The hyperfine ground state of an organic triplet with 16 nuclei

A spin 1, S₁, has H = Σ A S₁·I (model values, MHz) with 2 × ¹H (I = 1/2, A = 50), 4 × ¹³C (I = 1/2, A = 40), 2 × ¹H (I = 1/2, A = 12), 2 × ¹H (I = 1/2, A = −10), 2 × ¹³C (I = 1/2, A = −20) and 4 × ¹H (I = 1/2, A = −24). Bound the lowest energy E₀.

Bounds are rounded outwards (lower ones down, upper ones up), term by term in the sums for δ. Errors come from the printed bounds.

E₀ is at least the sum of the minima of H's parts, and for spins a ≤ b a dot product lies between −a(b+1) and ab. Nucleus by nucleus, E₀ ≥ −2×50×(1/2)×(1 + 1) − 4×40×(1/2)×(1 + 1) − 2×12×(1/2)×(1 + 1) − 2×10×1×(1/2) − 2×20×1×(1/2) − 4×24×1×(1/2) = −362.

Call the groups' total spins S₂ to S₇. A star of bonds has no sign problem, so by Perron–Frobenius the ground state has each at its largest size, K = 2×1/2 = 1 for S₂, 4×1/2 = 2 for S₃, 2×1/2 = 1 for S₄, 2×1/2 = 1 for S₅, 2×1/2 = 1 for S₆ and 4×1/2 = 2 for S₇. Lieb–Mattis gives its total spin, S = |1 + 2 + 1 − 1 − 1 − 2 − 1| = 1. The collinear state gives E₀ ≤ −1×(50×1 + 40×2 + 12×1 + 10×1 + 20×1 + 24×2) = −220, and group by group E₀ ≥ −50×1×(1 + 1) − 40×1×(2 + 1) − 12×1×(1 + 1) − 10×1×1 − 20×1×1 − 24×1×2 = −322.

Slice the couplings into nested layers, each with one coupling to a sum of spins S(…):
  10 S₁·S₂ ≥ −10×1×(1 + 1) = −20
  28 S₁·S(2,3) ≥ −28×1×(3 + 1) = −112
  12 S₁·S(2,3,4) ≥ −12×1×(4 + 1) = −60
  −10 S₁·S₅ ≥ −10×1×1 = −10
  −20 S₁·S₆ ≥ −20×1×1 = −20
  −24 S₁·S₇ ≥ −24×1×2 = −48
So E₀ ≥ −270.

The negative couplings give at least −78, and the positive ones can be treated better. Split S₁ into 2 spins 1/2, and minimize each alone. For spin 1/2 and A > 0 the ground state has every group up and the central spin down, mixed with single flip-flops. Its energy is −ΣAK/2 − δ, where the secular equation reads δ = Σ A²K/(2ΣAK + 2δ − A). Here 2ΣAK = 284 and A²K = 50²×1 = 2500, 40²×2 = 3200, 12²×1 = 144. The right side falls with δ, so upper and lower bounds alternate, starting from half the largest A:
  δ ≤ 25 gives δ ≥ 2500/284 + 3200/294 + 144/322 ≥ 8.8 + 10.88 + 0.44 = 20.12
  δ ≥ 20.12 gives δ ≤ 2500/274.24 + 3200/284.24 + 144/312.24 ≤ 9.12 + 11.26 + 0.47 = 20.85
  δ ≤ 20.85 gives δ ≥ 2500/275.7 + 3200/285.7 + 144/313.7 ≥ 9.067 + 11.2 + 0.459 = 20.726
  δ ≥ 20.726 gives δ ≤ 2500/275.452 + 3200/285.452 + 144/313.452 ≤ 9.076 + 11.211 + 0.46 = 20.747
So E₀ ≥ −78 − 2×(284/4 + 20.747) = −261.494.

From above, couple spins of sizes a and b to c (a ⊗ b → c), step by step. In a coupled state Sᵢ acts as gᵢS(X) (projection theorem), with g = 1 at first. Joining X to Y adds the energy G times the product S(X)·S(Y), where G = Σ A gᵢgⱼ over the bonds between them:
  Align S(2,3,4) to 4: g = 1/4 for spin 1 and 1/2 for spin 2.
  Align S(5,6,7) to 4: g = 1/4 for spin 1 and 1/2 for spin 2.
  S₁ with S(2,3,4), 1 ⊗ 4 → 3: product (12 − 2 − 20)/2 = −5, G = 50×(1/4) + 40×(1/2) + 12×(1/4) = 35.5, energy −177.5; g scales by (2 − 5)/12 = −1/4 and 5/4.
  S(1,2,3,4) with S(5,6,7), 3 ⊗ 4 → 1: product (2 − 12 − 20)/2 = −15, G = −10×(−1/4)×(1/4) − 20×(−1/4)×(1/4) − 24×(−1/4)×(1/2) = 4.875, energy −73.125.
So E₀ ≤ −177.5 − 73.125 = −250.625, with S = 1.

Diagonalizing 815 states certifies −256.13 ≤ E₀ ≤ −256.12 MHz. Measured from the upper end, and relative to the 36.12 that it gains below the collinear state, the errors are 293% for nuclei, 182% for groups, 38% for layers, 15% for δ and 15% for the coupled state. At total Sᶻ = 1, ⟨Sᶻ⟩ ≈ 0.452 for S₁, −0.467 for S₂, −0.950 for S₃, −0.494 for S₄, 0.710 for S₅, 0.597 for S₆ and 1.152 for S₇.